Ising model on the breathing square lattice, with J₁, J₂, J₃, Y and h

The infinite breathing square lattice has sites (0,0), (3,0), (0,3), (3,3), repeated with periods (7,0) and (0,7), with metric R² = x² + y². Each site has a spin σ = ±1, and H = Σ J σᵢσⱼ + Σ Y σᵢσⱼσₖσₗ − Σ h σᵢ, counting each pair once, with couplings labelled by symmetry class. Y acts on every image of the square (0,0), (3,0), (0,3), (3,3) (1/4 per site).

class | R² | example | pairs per site
1 | 9 | (0,0) to (3,0) | 1
2 | 16 | (−4,0) to (0,0) | 1
3 | 18 | (0,0) to (3,3) | 1/2

Bound the ground-state energy per site, E₀, for (J₁, J₂, J₃, Y, h) = (3, 1, 1, 1, 7), (3, −3, 2, −1, 6) and (−3, 3, −3, 1, 1).

With spatial averages M = ⟨σ⟩, C = ⟨σᵢσⱼ⟩ and U = ⟨σᵢσⱼσₖσₗ⟩, the energy per site is E = J₁C₁ + J₂C₂ + (1/2)J₃C₃ + (1/4)YU − hM. An inequality that holds in every state of a small cluster can be averaged over all the cluster's symmetry images. That makes it a linear constraint on these moments in any configuration, periodic or not. Below, a, b, c, … are the values on a cluster's sites, in order, and brackets give the classes of their pairs. Each step adds a constraint that the last optimum violates, and minimizes E again. The steps were picked from a wider search, with the final certificate known.

For (3, 1, 1, 1, 7), E = −7M + 3C₁ + C₂ + (1/2)C₃ + (1/4)U. Term by term, E ≥ −47/4 at the moments (M, C₁, C₂, C₃, U) = (1, −1, −1, −1, −1).
On the pair a (0,0), b (3,0) [in class 1], L₁ = ⟨(1−a)(1−b)⟩ = 1 − 2M + C₁ ≥ 0. It was −2 at the last optimum; now linear programming gives E ≥ −23/4 at (1, 1, −1, −1, −1).
On (−4,0), (0,0) [in class 2], L₂ = ⟨(1−a)(1−b)⟩ = 1 − 2M + C₂ ≥ 0. It was −2; now E ≥ −19/4 at (0, −1, −1, −1, −1).
On the right triangle a (0,0), b (3,0), c (0,3) [ab, ac in class 1; bc in 3], ⟨(a+b+c)²⟩ = 3 + 4C₁ + 2C₃ ≥ 1, as the sum is odd, so L₃ = 1 + 2C₁ + C₃ ≥ 0. It was −2; now E ≥ −17/4 at (1/2, 0, 0, −1, −1).
On (0,0), (3,3) [in class 3], L₄ = ⟨(1−a)(1−b)⟩ = 1 − 2M + C₃ ≥ 0. It was −1; now E ≥ −49/12 at (1/3, −1/3, −1/3, −1/3, −1).
On the square a (0,0), b (3,0), c (0,3), d (3,3) [ab, ac, bd, cd in 1; ad, bc in 3], ⟨(a+b+c+d−1)²⟩ = 5 − 8M + 8C₁ + 4C₃ ≥ 1, so L₅ = 1 − 2M + 2C₁ + C₃ ≥ 0. It was −2/3; now E ≥ −15/4 at (1/2, 0, 0, 0, −1).
The certificate is E + 15/4 = 2L₁ + L₂ + (1/2)L₅ + (1/4)(1 + U), in which no term is negative. From above, a search of periodic cells suggests σ = −1 only where x + y ≡ 6 mod 7 (4-site cell). Per cell 2 of 4, 2 of 4 and 1 of 2 pairs are antiparallel, which matches the optimum, so E₀ = −15/4.
Relative to the ordering energy (a uniformly random configuration’s energy minus this one’s), 15/4, the gap went 213%, 53%, 27%, 13%, 8.9%, 0, and dropping one constraint reopens it to 53% (L₁), 27% (L₂) or 8.9% (L₅). For general couplings the multipliers are (h − 2J₂ − J₃)/2 on L₁, J₂ on L₂, (J₃ + h − 2J₁ − 2J₂)/4 on L₄, (2J₁ + 2J₂ + J₃ − h)/4 on L₅ and Y/4 on (1 + U). Varying h alone, the proof holds for 7 ≤ h ≤ 9.

For (3, −3, 2, −1, 6), E = −6M + 3C₁ − 3C₂ + C₃ − (1/4)U. With L₁ to L₅, E ≥ −25/4 at (1/2, 0, 1, 0, 1).
On the square a (0,0), b (3,0), c (0,3), d (3,3), add these lines, whose means follow the arrows:
  −2(a + b + c + d) → −8M
  ab + ac + bd + cd → 4C₁
  ad + bc → 2C₃
  −abcd → −U
Over 2⁴ states the least sum is −3, so L₆ = 3 − 8M + 4C₁ + 2C₃ − U ≥ 0. It was −2; now E ≥ −23/4 at (1/2, 0, 1, 0, −1).
The certificate is E + 23/4 = (3/2)L₁ + (1/4)L₄ + (1/4)L₅ + (1/4)L₆ + 3(1 − C₂). Take σ = −1 only at (−4,−4), (0,−4), (−4,0), (0,0), with periods (14,0), (0,14) (16-site cell). Per cell 8 of 16, 0 of 16 and 4 of 8 pairs are antiparallel, which matches the optimum, so E₀ = −23/4.
Relative to the ordering energy, 23/4, the gap went 8.7%, 0, and dropping one constraint reopens it to 8.7% (L₁) or 8.7% (L₆). Dropping just L₄ or L₅ costs nothing. The simpler choice of σ = +1 everywhere has moments (1, 1, 1, 1, 1), so the certificate's nonzero term is L₅ = 2, and it lies (1/4)·2 = 1/2 above the lower bound.

For (−3, 3, −3, 1, 1), E = −M − 3C₁ + 3C₂ − (3/2)C₃ + (1/4)U. With L₁ to L₆, E ≥ −31/4 at (0, 1, −1, 1, −1).
On the sites of L₆, add:
  −(ad + bc) → −2C₃
  abcd → U
Over 2⁴ states the least sum is −1, so L₇ = 1 − 2C₃ + U ≥ 0. It was −2; now E ≥ −29/4 at (0, 1, −1, 1, 1).
The certificate is E + 29/4 = (1/2)L₂ + (1/4)L₇ + 3(1 − C₁) + (5/2)(1 + C₂) + (1 − C₃). Take σ = −1 only where x + y ≡ 0, 3, 6 mod 14 (8-site cell). Per cell 0 of 8, 8 of 8 and 0 of 4 pairs are antiparallel, which matches the optimum, so E₀ = −29/4.
Relative to the ordering energy, 29/4, the gap went 6.9%, 0, and dropping one constraint reopens it to 14% (L₂) or 6.9% (L₇). As U = 1 + L₇ − 2(1 − C₃), and U ≤ 1 always, any configuration within ε of E₀ has 1 − 2ε ≤ U ≤ 1.

The searches whose results were kept took 0.4 s.